Closing an energy window from both sides: 7 electrons in 6 orbitals of O=CHO···H···SiH₃ with H1 1.01 Å from O2 and 2.16 Å from Si

The reacting complex O=CHO···H···SiH₃, with H1 1.01 Å from O2 and 2.16 Å from Si, in a straight line. Bond lengths in Å: Si–H7 1.46. We keep 7 electrons in 6 localized ROHF/6-31G* orbitals of the doublet, and freeze the other 34. Filled in the mean field: 1 = σ(H1–O2), 2 = σ(Si–H7), 3 = p(O2). Half filled: 4 = sp(Si). Empty: 5 = σ*(Si–H7), 6 = σ*(H1–O2).

H = Σ h_pq E_pq + ½ Σ (pq|rs)(E_pq E_rs − δ_qr E_ps), where E_pq = a_p†a_q + b_p†b_q, and a and b annihilate up and down electrons. Our bounds are for this finite model, defined by these rounded integrals, with h_pq = h_qp, (pq|rs) = (qp|rs) = (rs|pq) and all others zero. Repulsion integrals under 4 were replaced by their mean field. All energies are in millihartree.
h11 = −3590, h22 = −2078, h33 = −2976, h44 = −1988, h55 = −1406, h66 = −2292, h12 = −11, h14 = 165, h15 = −4, h16 = 248, h24 = −74, h25 = −7, h26 = 12, h45 = −62, h46 = −289, h56 = 41
(11|11) = 822, (11|22) = 169, (11|33) = 616, (11|44) = 296, (11|55) = 178, (11|66) = 675, (22|22) = 583, (22|33) = 141, (22|44) = 304, (22|55) = 487, (22|66) = 203, (33|33) = 712, (33|44) = 230, (33|55) = 148, (33|66) = 499, (44|44) = 421, (44|55) = 314, (44|66) = 332, (55|55) = 458, (55|66) = 212, (66|66) = 641
(13|13) = 50, (14|14) = 27, (16|16) = 168, (24|24) = 23, (25|25) = 110, (26|26) = 4, (36|36) = 19, (45|45) = 25, (46|46) = 45, (56|56) = 4
(11|14) = −80, (11|15) = 4, (11|16) = −67, (11|24) = 22, (11|25) = 15, (11|46) = 118, (11|56) = −4, (22|14) = 18, (22|16) = 16, (22|24) = −33, (22|25) = −77, (22|45) = 45, (22|46) = −45, (22|56) = −14, (33|14) = −78, (33|16) = −140, (33|24) = 15, (33|25) = 10, (33|46) = 96, (33|56) = −4, (44|14) = 26, (44|16) = 32, (44|24) = 32, (44|25) = 37, (44|26) = −12, (44|46) = −27, (55|14) = 19, (55|16) = 18, (55|24) = −24, (55|25) = −64, (55|45) = 25, (55|46) = −44, (55|56) = −6, (66|14) = −35, (66|16) = 17, (66|24) = 25, (66|25) = 21, (66|46) = 92
(13|34) = −9, (13|36) = −25, (14|16) = 51, (14|46) = −19, (16|24) = 5, (16|46) = −16, (24|25) = 27, (24|26) = −8, (24|45) = 4, (24|56) = −4, (25|26) = −8, (25|45) = −21, (25|46) = −8, (25|56) = 4, (26|45) = −4, (26|46) = 4, (34|36) = 6, (45|56) = −9

We want a narrow window on the energy E of the lowest doublet. Is the lower bound or the trial state more at fault? The variational 2-RDM (two-electron reduced density matrix) lower bound, or bootstrap, is a semidefinite program. Its unknowns are the one- and two-body moments (expectation values), and it minimizes ⟨H⟩ under conditions that the true state meets. The moments that it finds, the minimizer, need not be those of any state. They can be taken real, and averaged over spin rotations and the changes of orbitals' signs that leave H unchanged. For an open shell, averaging over rotations makes the program smaller but the bound weaker. We start with the sum rules ⟨N⟩ = 7, ⟨E_pq N⟩ = 7⟨E_pq⟩ and ⟨S²⟩ = ¾, and with ⟨O†O⟩ ≥ 0 for every O that removes two electrons (the P condition), adds two (Q) or moves one (G). At each step we try further conditions, going on to larger ones, up to a limit, if none gains much. We shortlist them by their results, and from that list keep the cheapest that gains at least half as much as the best. We then try some larger trial states, and take the smallest that would gain more than that condition did. As if full CI were out of reach, we allow at most 178 coefficients.

For orbital 1, say, α1 = a1†a1, β1 = b1†b1, α1′ = 1 − α1, n1 = E11, m1 = 2 − n1, q1 = n1 − 1, S1 is its spin, and s1 and d1 project on single and double occupation. A configuration lists the number of electrons in each orbital. The upper bound comes from a cheap configuration-interaction (CI) trial state, here CI in the configurations 222100, 022102, 202120 and 022201, at −11968.724. Its main configurations, with their weights rounded down, are 222100 98.6%, 202120 0.68%, 022102 0.59%, 022201 0.09%. We start from the minimizer's likeliest configuration, and add others, now and later, in order of their gains in perturbation theory. Numbers are computed in floating point unless they are called proved. Proved bounds are rounded outwards. Unproved energies and gains can be off by 1 in their last digit, as we round them so that they add up. Working uses the printed numbers, an expectation value given without working uses the unrounded moments, and a 0 may be a small number rounded.

Step 1. P, Q and G give −11973.082, which leaves a gap of 4.358. We show a few of the moments, rounded, in units of 10⁻⁴. We mostly pick ones that differ a lot from the trial state's, or that a test below depends on.
moment | meaning | trial state | minimizer
d5 | σ*(Si–H7) doubly occupied | 68 | 87
n5n6 | electrons in σ*(Si–H7) times electrons in σ*(H1–O2) | 0 | 117
q4n6 | excess electrons in sp(Si) times electrons in σ*(H1–O2) | 9 | −28
S4·S5 | spin correlation of sp(Si) and σ*(Si–H7) | 0 | 28
S4·S6 | spin correlation of sp(Si) and σ*(H1–O2) | 0 | −35
E61 | an electron from σ(H1–O2) to σ*(H1–O2) | 0 | 113
E42E52 | electrons from σ(Si–H7) to sp(Si) and from σ(Si–H7) to σ*(Si–H7) | 0 | −317
Against the trial state, the minimizer changes the terms of H that move no electrons by +5.71. Among the others, it saves most on moving an electron from σ(H1–O2) to σ*(H1–O2) (−2.17), then two electrons from σ(Si–H7) to sp(Si) and σ*(Si–H7) (−1.71), then two electrons from σ(Si–H7) and sp(Si) to σ*(Si–H7) (−1.11).

Erdahl's T1 condition is ⟨O†O + OO†⟩ ≥ 0 for any sum O of products of three annihilators. The three-body terms cancel. T2 is like T1, but for products of a creator followed by two annihilators. The negative eigenvalues of the whole T1 matrix, over spin orbitals, add up to −487 in those units, with most weight on products of the orbitals 245 (19%), 146 (18%), 125 (13%) and 446 (9%). Those of T2 add up to −1773, led by 6†25 (7%), 4†25 (7%), 6†46 (6%) and 5†45 (6%).

To find the numbered tests, we scan thousands of simple inequalities at the minimizer, and pick a few that it breaks, favouring short ones with a large estimated gain.

(1) X = α4 + α6 − α1′ takes integer values, so X(X − 1) ≥ 0.
⟨½X(X − 1)⟩ = ⟨α1′ − α1′α4 − α1′α6 + α4α6⟩ = 78 − 39 − 72 + 19 = −14, which is impossible. The trial state gives 0.

(2) The spin of sp(Si) can couple to σ*(Si–H7) only while that holds one electron, and S4·S5 is −¾ in a singlet and ¼ in a triplet. So S4·S5 ≤ ¼ s5.
⟨¼ s5 − S4·S5⟩ = ¼(7) − 28 = −26.25, which is impossible. The trial state gives 0.

T2′ extends T2 by letting each of its two squares add its own single annihilators, on any of the same orbitals, to O. Braces limit O to some orbitals. Three sets in braces give the orbitals for each of O's three factors. Doublet or quartet limits O to that spin. We can ask that a few orbitals have a positive reduced density matrix, with only the electron numbers and spins that the other orbitals can complete. Its higher moments are new unknowns, shared with any other condition on those orbitals.
A condition's cost is its number of Lagrange multipliers: one for an equation or inequality, and r(r + 1)/2 for each spin block with r rows, which makes 2034 for P, Q and G. Its least eigenvalue is that of its matrix at the current minimizer, in the moments' units, with a row for each distinct product of operators. Its gain is the rise in the bound when we add it and solve again. A density matrix has a row for each allowed state. Higher moments are chosen to make the least eigenvalue as large as possible, even where kept conditions share them.
To search for good orbitals for a type of condition, we estimate the gains of many choices, solve with up to three of the most promising, and list the best. Other candidates may just take the orbitals of a numbered test. In all we solve with 11 conditions, and list 6.
condition | cost | least eigenvalue | gain
(1) alone | 1 | – | 0.124
quartet T2 on {4,6} | 3 | −22 | 0.085
density matrix of {4,5} | 15 | −14 | 0.097
(2) for every choice of orbitals | 30 | – | 0.148
T2′ on {4}†{2}{5} | 37 | −29 | 0.120
density matrix of {1,4,6} | 104 | −1.8 | 0.681
We keep the density matrix of {1,4,6}, and the gap falls to 3.677.

We can also lower the upper bound. The trial state has 4 coefficients, one for each spin-adapted configuration, and we try some with more.
trial state | coefficients | fall in energy
the same CI with 202210, 122101, 212020, 122002, 002122, 220102, 202111 and 212011 added | 15 | 2.528
CI with a fixed number of electrons in each group of orbitals (2 in {1,6}, 2 in {2,5}, 2 in {3}, 1 in {4}) | 17 | −0.909
multireference CISD (up to two electrons moved from 222100 or 202120) | 130 | 2.826
multireference CISD (up to two electrons moved from 222100, 202120 or 022102) | 168 | 2.858
We move to the same CI with 202210, 122101, 212020, 122002, 002122, 220102, 202111 and 212011 added, at −11971.252, and the gap falls to 1.149.

Step 2. The unit is now 10⁻⁵.
moment | meaning | trial state | minimizer
m2n5 | holes in σ(Si–H7) times electrons in σ*(Si–H7) | 3120 | 3468
m2n6 | holes in σ(Si–H7) times electrons in σ*(H1–O2) | 34 | 923
n5n6 | electrons in σ*(Si–H7) times electrons in σ*(H1–O2) | 28 | 931
E42E54 | electrons from σ(Si–H7) to sp(Si) and from sp(Si) to σ*(Si–H7) | 0 | −3967
E52E64 | electrons from σ(Si–H7) to σ*(Si–H7) and from sp(Si) to σ*(H1–O2) | 729 | 3235

The negative eigenvalues of T1 add up to −2825, led by 245 (16%), 146 (12%), 125 (10%) and 156 (9%). Those of T2 add up to −11923, led by 4†25 (7%), 5†25 (6%), 2†25 (6%) and 6†25 (6%).

(3) X = β4 + α5 − α2′ takes integer values, so X(X − 1) ≥ 0.
⟨½X(X − 1)⟩ = ⟨α2′ − α2′β4 − α2′α5 + β4α5⟩ = 908 − 463 − 867 + 398 = −24, which is impossible. The trial state gives 2.1.

(4) This tests the amplitude for moving an electron from σ(Si–H7) to σ*(Si–H7) with the T2 operators u = b5†b4a5, v = b5†b2a5 and w = a2†a4a5, writing (u,v) for ⟨u†v + vu†⟩.
(u,u) = ⟨β4α5β5′ + β4′α5′β5⟩ = ⟨β5 + β4α5 − β4β5 − α5β5⟩ = 879 + 398 − 461 − 846 = −30, which is already impossible
(v,v) = ⟨β2α5β5′ + β2′α5′β5⟩ = ⟨α5 − β2′α5 + β2′β5 − α5β5⟩ = 879 − 867 + 867 − 846 = 33
(w,w) = ⟨α2′α4α5 + α2α4′α5′⟩ = ⟨1 − α2′ − α4 − α5 + α2′α4 + α2′α5 + α4α5⟩ = 100000 − 908 − 50074 − 879 + 482 + 867 + 461 = 49949
(u,v) = ⟨b4†b2α5 − b4†b2β5⟩ = 57 − 62 = −5
(u,w) = ⟨a4†b5†b4a2⟩ = −1297
(v,w) = ⟨a4†b5†b2a2⟩ = −1659
For O = 20u + 13v + w, (O,O) = 400(−30) + 169(33) + 49949 + 520(−5) + 40(−1297) + 26(−1659) = −54088, which is impossible. The trial state gives 38998.

We solve with 13 conditions, and list 7.
condition | cost | least eigenvalue | gain
(3) alone | 1 | – | 0.009
density matrix of {4,5} | 15 | −45 | 0.014
(2) for every choice of orbitals | 30 | – | 0.014
quartet T2 on {2,4,5} | 45 | −89 | 0.195
quartet T2 on {2,5}†{2,4,6}{4,5,6} | 78 | −68 | 0.178
density matrix of {2,4,5} | 104 | −24 | 0.306
density matrices of {2,4,5} and {4,5,6} | 208 | −24 | 0.379
We keep quartet T2 on {2,4,5}, and the gap falls to 0.954.

trial state | coefficients | fall in energy
the same CI with 212110 and 122200 added | 18 | 0.119
the same CI with 212110, 122200, 202201 and 112201 added | 21 | 0.184
the same CI with 212110, 122200, 202201, 112201, 002221, 220201, 002212 and 222001 added | 25 | 0.256
multireference CISD (up to two electrons moved from 222100 or 202120) | 130 | 0.298
We move to the same CI with 212110, 122200, 202201, 112201, 002221, 220201, 002212 and 222001 added, at −11971.508, and the gap falls to 0.698.

Step 3.
moment | meaning | trial state | minimizer
m2n6 | holes in σ(Si–H7) times electrons in σ*(H1–O2) | 44 | 1273
n5n6 | electrons in σ*(Si–H7) times electrons in σ*(H1–O2) | 31 | 1289
S2·S4 | spin correlation of σ(Si–H7) and sp(Si) | −7 | 44
S3·S4 | spin correlation of p(O2) and sp(Si) | 0 | −17
E62E54 | electrons from σ(Si–H7) to σ*(H1–O2) and from sp(Si) to σ*(Si–H7) | 162 | 2385
Against the trial state, the minimizer changes the terms of H that move no electrons by +0.81. Among the others, it saves most on moving two electrons from σ(Si–H7) and sp(Si) to σ*(Si–H7) and σ*(H1–O2) (−0.49), then two electrons from σ(Si–H7) to sp(Si) and σ*(H1–O2) (−0.23).

The negative eigenvalues of T1 add up to −3260, led by 146 (12%), 245 (11%), 126 (11%) and 156 (11%). Those of T2 add up to −13291, led by 5†25 (6%), 4†25 (4%), 6†25 (4%) and 2†25 (4%).

(5) The spin of p(O2) can't pair fully with σ(H1–O2) and sp(Si) at once. They have spin j ≤ 1, and its product with a spin ½ is at least −(j + 1)/2. So S3·(S1 + S4) ≥ −s3.
⟨s3 + S1·S3 + S3·S4⟩ = 1 + (−1) + (−17) = −17, which is impossible. The trial state gives 0.

(6) While σ(Si–H7) holds one electron, the other orbitals have spin 0 or 1, to make ½ in all. Then S2·S = ½(S² + S2² − (S − S2)²) is ¾ or −¼. So S2·S ≤ ¾ s2.
⟨S2·S⟩ = ⟨¾ s2 + S1·S2 + S2·S3 + S2·S4 + S2·S5 + S2·S6⟩ = ¾(80) + (−21) + (−1) + 44 + 6 + 10 = 98
⟨¾ s2 − S2·S⟩ = ¾(80) − 98 = −38, which is impossible. The trial state gives 4.5.

We solve with 15 conditions, and list 8.
condition | cost | least eigenvalue | gain
(6) alone | 1 | – | 0.003
(5) for every choice of orbitals | 60 | – | 0.002
quartet T2 on {2,4,5,6}†{2,5}{4,5} | 78 | −96 | 0.138
density matrix of {2,4,5} | 104 | −10 | 0.111
density matrix of {1,3,4} | 104 | −0.67 | 0.003
density matrices of {2,4,5} and {4,5,6} | 208 | −18 | 0.184
quartet T2 on {2,4,5,6} | 300 | −173 | 0.243
T2 on {2,4,5,6}†{2,4}{2,5} | 484 | −139 | 0.214
We keep quartet T2 on {2,4,5,6}†{2,5}{4,5}, and the gap falls to 0.560.

trial state | coefficients | fall in energy
the same CI with 222010 and 102121 added | 28 | 0.025
CI with at most one singly occupied orbital | 60 | −0.856
multireference CISD (up to two electrons moved from 222100 or 202120) | 130 | 0.042
CISDT (up to three electrons moved from 222100) | 172 | −0.125
The condition gained more, so the trial state stays.

Step 4. The unit is now 10⁻⁴.
moment | meaning | trial state | minimizer
m2n6 | holes in σ(Si–H7) times electrons in σ*(H1–O2) | 4 | 65
n5n6 | electrons in σ*(Si–H7) times electrons in σ*(H1–O2) | 3 | 66
S2·S4 | spin correlation of σ(Si–H7) and sp(Si) | −1 | 8
S2·S6 | spin correlation of σ(Si–H7) and σ*(H1–O2) | 0 | 2
E62E54 | electrons from σ(Si–H7) to σ*(H1–O2) and from sp(Si) to σ*(Si–H7) | 16 | 162

The negative eigenvalues of T1 add up to −230, led by 245 (17%), 146 (15%), 125 (13%) and 126 (11%). Those of T2 add up to −778, led by 4†25 (7%), 2†24 (5%), 1†14 (5%) and 5†45 (5%).

(7) Let T = S4 + S6, the spin of sp(Si) and σ*(H1–O2), and R = S − T. They must couple to spin ½, so T·S = ½(S² + T² − R²) is 0 if T² = 0, and otherwise has these ranges: T² = ¾, −¼ to ¾; T² = 2, −½ to 1. So T² − T·S ≥ 0.
⟨T·R⟩ = ⟨S1·S4 + S2·S4 + S3·S4 + S4·S5 + S1·S6 + S2·S6 + S3·S6 + S5·S6⟩ = −1 + 8 + (−2) + (−1) + 1 + 2 + 0 + (−2) = 5
With T·S = T² + T·R, ⟨T² − T·S⟩ = ⟨−T·R⟩ = −5, which is impossible. The trial state gives 2.2. Mixing in 5/7.2 ≈ 69% of the trial state would repair it, so alone it can close at most that much of the gap.

We solve with 13 conditions, and list 7.
condition | cost | least eigenvalue | gain
(7) alone | 1 | – | 0.011
(7) for every choice of orbitals | 15 | – | 0.014
density matrix of {2,4,5} | 104 | −1.3 | 0.103
T2′ on {4,5,6}†{2}{2,4} | 159 | −3.3 | 0.094
quartet T2 on {2,4,5,6} | 300 | −8.4 | 0.105
quartet T2 on {2,4,5,6}†{1,4,5,6}{2,4,5,6} | 820 | −11 | 0.128
T2 on {2,4,5}†{2,4,5}{2,5,6} | 1074 | −16 | 0.184
We keep the density matrix of {2,4,5}, and the gap falls to 0.457.

trial state | coefficients | fall in energy
the same CI with 222010 and 102121 added | 28 | 0.025
the same CI with 222010, 102121, 012022 and 212002 added | 30 | 0.041
the same CI with 222010, 102121, 012022, 212002, 202102, 212200, 012112 and 102022 added | 35 | 0.061
multireference CISD (up to two electrons moved from 222100, 202120 or 022102) | 168 | 0.074
The condition gained more, so the trial state stays.

Step 5. The unit is now 10⁻⁵.
moment | meaning | trial state | minimizer
m1n5 | holes in σ(H1–O2) times electrons in σ*(Si–H7) | 21 | 473
n5n6 | electrons in σ*(Si–H7) times electrons in σ*(H1–O2) | 31 | 519
E65m2 | an electron from σ*(Si–H7) to σ*(H1–O2), times holes in σ(Si–H7) | −200 | −263
E42E62 | electrons from σ(Si–H7) to sp(Si) and from σ(Si–H7) to σ*(H1–O2) | 472 | 1286
E62E54 | electrons from σ(Si–H7) to σ*(H1–O2) and from sp(Si) to σ*(Si–H7) | 162 | 1864
Against the trial state, the minimizer changes the terms of H that move no electrons by +0.69. Among the others, it saves most on moving two electrons from σ(Si–H7) and sp(Si) to σ*(Si–H7) and σ*(H1–O2) (−0.31), then two electrons from σ(Si–H7) to sp(Si) and σ*(H1–O2) (−0.13).

The negative eigenvalues of T1 add up to −2258, led by 146 (15%), 126 (14%), 156 (12%) and 245 (11%). Those of T2 add up to −7677, led by 5†16 (6%), 1†15 (5%), 1†14 (5%) and 6†25 (5%).

(8) This tests the amplitude for moving an electron from σ*(Si–H7) to σ*(H1–O2) with the T2 operators u = b6†b2a5, v = b5†b2a5 and w = b6†b2a6.
(u,u) = ⟨β2α5β6′ + β2′α5′β6⟩ = ⟨α5 − β2′α5 + β2′β6 − α5β6⟩ = 847 − 819 + 120 − 123 = 25
(v,v) = ⟨β2α5β5′ + β2′α5′β5⟩ = ⟨α5 − β2′α5 + β2′β5 − α5β5⟩ = 847 − 819 + 816 − 787 = 57
(w,w) = ⟨β2α6β6′ + β2′α6′β6⟩ = ⟨α6 − β2′α6 + β2′β6 − α6β6⟩ = 719 − 133 + 120 − 636 = 70
(u,v) = ⟨b6†b5β2′ − b6†b5α5⟩ = −66 − (−37) = −29
(u,w) = ⟨a6†a5 − a6†a5β2′ − a6†a5β6⟩ = −30 − (−65) − (−23) = 58
(v,w) = ⟨−a5†b6†b5a6⟩ = 14
For O = 2u + v − w, (O,O) = 4(25) + 57 + 70 + 4(−29) − 4(58) − 2(14) = −149, which is impossible. The trial state gives 189. So alone it can close at most 149/338 ≈ 44% of the gap.

We solve with 10 conditions, and list 7.
condition | cost | least eigenvalue | gain
(8) alone | 1 | – | 0.005
density matrices of {1,4,5}, {2,5,6} and {4,5,6} | 312 | −12 | 0.110
T2 on {2,5,6} | 423 | −42 | 0.010
T2 on {2,4,5}†{2,4,5}{2,5,6} | 1074 | −148 | 0.086
T2 on {2,4,5,6}†{2,5}{4,5,6} | 1200 | −144 | 0.124
T2′ on {4,5,6}†{5,6}{1,2,5,6} | 1201 | −146 | 0.043
quartet T2 on {1,2,4,5,6} | 1275 | −144 | 0.135
We keep the density matrices of {1,4,5}, {2,5,6} and {4,5,6}, and the gap falls to 0.347.

trial state | coefficients | fall in energy
the same CI with 222010 and 102121 added | 28 | 0.025
the same CI with 222010, 102121, 012022 and 212002 added | 30 | 0.041
multireference CISD (up to two electrons moved from 222100 or 202120) | 130 | 0.042
multireference CISD (up to two electrons moved from 222100, 202120 or 022102) | 168 | 0.074
The condition gained more, so the trial state stays.

Step 6. The unit is now 10⁻⁴.
moment | meaning | trial state | minimizer
m1n5 | holes in σ(H1–O2) times electrons in σ*(Si–H7) | 2 | 22
m2n6 | holes in σ(Si–H7) times electrons in σ*(H1–O2) | 4 | 25
n5n6 | electrons in σ*(Si–H7) times electrons in σ*(H1–O2) | 3 | 25
E42E62 | electrons from σ(Si–H7) to sp(Si) and from σ(Si–H7) to σ*(H1–O2) | 47 | 101
E62E54 | electrons from σ(Si–H7) to σ*(H1–O2) and from sp(Si) to σ*(Si–H7) | 16 | 104

The negative eigenvalues of T1 add up to −119, led by 146 (19%), 245 (15%), 126 (12%) and 256 (8%). Those of T2 add up to −341, led by 1†14 (6%), 2†24 (6%), 2†16 (6%) and 6†25 (6%).

We solve with 7 conditions, and list 4.
condition | cost | least eigenvalue | gain
density matrix of {2,4,5,6} | 846 | −0.25 | 0.194
quartet T2 on {1,2,4,5,6} | 1275 | −7.2 | 0.084
density matrices of {1,3,4,6} and {2,4,5,6} | 1692 | −0.25 | 0.220
T2 on {2,4,5,6}†{2,4,6}{2,5,6} | 1896 | −5.7 | 0.067
We keep the density matrix of {2,4,5,6}, and the gap falls to 0.153.

trial state | coefficients | fall in energy
the same CI with 222010 and 102121 added | 28 | 0.025
the same CI with 222010, 102121, 012022 and 212002 added | 30 | 0.041
multireference CISD (up to two electrons moved from 222100 or 202120) | 130 | 0.042
multireference CISD (up to two electrons moved from 222100, 202120 or 022102) | 168 | 0.074
The condition gained more, so the trial state stays.

We stop here, as the gap is under 0.3.

These six additions cost 1489. Leaving out each addition in turn would lose 0.401, 0.000, 0.000, 0.000, 0.002 and 0.194. So the density matrix of {2,4,5}, for one, could now be dropped. For comparison, with the last trial state, P, Q and G would leave 0.372 with all of T1 at a cost of 2695, or 0.083 with all of T2′ at a cost of 30201.

For the member of the multiplet with Sz = S, which S₊ annihilates, instead of the average over rotations, P, Q and G alone would cost 5772 and leave an energy gap of 0.262.

For the conditions that we kept, the Lagrange multipliers write H as a constant plus terms with nonnegative expectation values (a sum-of-squares certificate, too long to print). Rounding them and the trial state, checking in exact arithmetic and rounding the result outwards proves −11971.662 ≤ E ≤ −11971.507.
Evaluating the certificate in the trial state shows where the remaining gap is, rounded so as to add up: 0.002 in P, 0.017 in Q, 0.045 in G, 0.022 in the density matrix of {1,4,6}, 0.002 in the density matrix of {2,4,5}, 0.019 in the density matrices of {1,4,5}, {2,5,6} and {4,5,6} and 0.046 in the density matrix of {2,4,5,6}. The other conditions have under 0.001 each. Full CI, which is affordable here, gives −11971.583, so 0.075 of the gap is the trial state's own error.